Error bounds on the C3–C4 π bond order in boratabenzene

Boratabenzene, C₅H₆B⁻, is the planar ring BH–CH–CH–CH–CH–CH, numbered 1 to 6 in that order. The ring atoms lie on a circle in the yz plane, with z pointing from its centre to B1 and numbers increasing from +z towards +y, and outside bonds are radial. Its bonds, and their symmetric copies, are B1–C2 = 1.52, C2–C3 = 1.40, C3–C4 = 1.41, B–H = 1.19 and C–H = 1.09 Å. Ĥ is the Coulomb Hamiltonian of 6 π electrons (36 more are frozen) in 6 orbitals: π₁² π₂² π₃² of Hartree–Fock (RHF) in cc-pVDZ, and the 3 virtual π combinations closest to the STO-3G space. Its rounded integrals define a finite-basis problem, not the continuum one. Energies are in mEh, with totals counted from E(RHF) = −217.524 Eh. The Fock levels are π₁ −270 (28% on C4), π₂ −132 (26% each on C3 and C5), π₃ −67 (32% on C4), π₄ 456 (26% each on C2 and C6), π₅ 481 (41% on B1) and π₆ 682 (29% on B1). Percentages are uncertified weights of orbitals on atoms and, below, of vectors in excitations i → a of the RHF determinant (only the largest are listed).

ψ is the lowest of 95 ¹A₁ states (in C₂v), and A is the C3–C4 π bond order, ½(u†v + v†u) summed over spin, for their atomic p_x orbitals u and v, averaged over its C₂v images. Operators are projected on these states. Atomic orbitals are the valence STO-3G functions, projected on the active orbitals and Löwdin-orthogonalized. Enclose ⟨A⟩ in ψ from the means E, a and standard deviations σ, Δ of Ĥ, A in trial states φ: Ritz vectors in the Hartree–Fock determinant's Krylov spaces. A sharp floor under the second level may be used. Bounds are rounded outwards. Widths are taken from the printed bounds; other table entries, intermediate steps and diagnostics use unrounded values.

As an exception, ratios quoted in the text come from the printed numbers. Bounds on sin θ are rounded up, and the worst-case cos θ down.

The one-electron matrix of A has the rounded eigenvalues −0.354, 0 (×4), 0.354. Filling the unrounded ones from either end with 3 pairs gives A₋ = −0.71 ≤ A ≤ A₊ = 0.71. Shell by shell, RHF gives 2×0.2509 (π₁) + 2×0.0661 (π₃) ≈ 0.634. The determinant's Δ² = 2×0.0805² (π₃ → π₆) + 2×0.0722² (π₃ → π₅) + 2×0.0302² (π₁ → π₅) + 2×0.0160² (π₁ → π₆) ≈ 0.160², and its σ² = 206² is 16% π₂ π₃ → π₄ π₅, 14% π₂² → π₄² and 13% π₁ π₂ → π₄ π₆. The second ¹A₁ level (71% π₃ → π₅), rounded down, is β = 278. A verified Cholesky factorization of Ĥ − β plus a rank-one term proves that only ψ lies below it (this step needs the whole matrix, and is not timed below).

Write ψ = φ cos θ + χ sin θ, with χ ⊥ φ. Any admixture of levels above β adds to the spread of φ's energy, so (Temple, Eckart) tan θ ≤ σ/(β − E), which for Krylov 2 is 76.45/(278 + 47.4): at worst, sin θ = 0.2288 and cos θ = 0.9734. If B ⪰ 0 has mean b in φ, Cauchy–Schwarz gives ⟨B⟩ ≥ ⟨ψ|B|φ⟩²/b ≥ (b cos θ − Δ sin θ)²/b for a positive bracket (Weinhold). Here a = 0.613 and Δ = 0.2118. For B = A + 0.71 the bracket is 1.323×0.9734 − 0.2118×0.2288 = 1.239, so ⟨A⟩ ≥ −0.71 + 1.239²/1.323 ≈ 0.45. For B = 0.71 − A the bracket is 0.097×0.9734 − 0.2118×0.2288 = 0.046, so ⟨A⟩ ≤ 0.71 − 0.046²/0.097 ≈ 0.69.

The same steps for each trial state, with the milliseconds taken to find it, give:
φ | dimension | ms | E | σ | a | Δ | sin θ ≤ | lower | upper
RHF | 1 | <0.1 | 0.0 | 206 | 0.634 | 0.160 | 0.596 | 0.00 | A₊
Krylov 2 | 2 | 0.2 | −47.4 | 76.4 | 0.613 | 0.212 | 0.229 | 0.45 | 0.69
Krylov 4 | 4 | 0.3 | −53.0 | 17.3 | 0.608 | 0.225 | 0.0524 | 0.580 | 0.631
Krylov 6 | 6 | 0.4 | −53.3 | 5.04 | 0.609 | 0.226 | 0.0153 | 0.601 | 0.616
Krylov 8 | 8 | 0.4 | −53.3 | 1.48 | 0.6094 | 0.226 | 0.00447 | 0.6073 | 0.6115
Krylov 12 | 12 | 0.6 | −53.3 | 0.0623 | 0.60969 | 0.226 | 0.000188 | 0.60960 | 0.60978

The RHF value, 0.633971, is first excluded by Krylov 4, and Krylov 12 proves that correlation in this space lowers ⟨A⟩ by 0.02419 to 0.02438. The width at Krylov 12 is 0.74% of 0.0243, the distance from RHF's 0.6340 to the uncertified true 0.6097.

Diagonalization (uncertified) gives E₀ = −53.31 and ⟨A⟩ = 0.609705, and locates the slack. For some of the trial states, the table compares the bound on sin θ that an exact E₀ would allow with the true value, and then shows what the error χ is made of and how much it changes ⟨A⟩:
φ | E − E₀ | Eckart's √((E − E₀)/(β − E₀)) | true sin θ | χ | cosine of χ and (A − a)φ | linear term, sin 2θ ⟨χ, Aφ⟩ | ⟨A⟩ − a
Krylov 2 | 5.9 | 0.14 | 0.091 | 67% doubles | 0.018 | 0.00069 | −0.0029
Krylov 4 | 0.30 | 0.031 | 0.024 | 55% singles | 0.20 | 0.0022 | 0.0020
Krylov 6 | 0.032 | 0.0099 | 0.0082 | 84% singles | 0.32 | 0.0012 | 0.0012
Krylov 8 | 0.0018 | 0.0024 | 0.0016 | 44% singles | 0.44 | 0.00031 | 0.00031

At Krylov 4, the bound on sin θ is 2.2 times the truth: it allows for an error only 331 above E₀, while the root-mean-square excitation is 731. For Krylov 4, (A − a)φ is 49% doubles and χ mainly singles, and taking the two as parallel overstates the linear term 5.0-fold.

With Krylov 12's sin θ ≤ 0.000188, the same quantity at some other places (* averaged over equivalent places) is bounded too:
place | range | RHF | a | Δ | lower | upper
B1–C2* | [−0.71, 0.71] | 0.5989 | 0.58714 | 0.236 | 0.58704 | 0.58723
C2–C3* | [−1, 1] | 0.7099 | 0.67167 | 0.289 | 0.67156 | 0.67179

This proves the order B1–C2 < C3–C4 < C2–C3.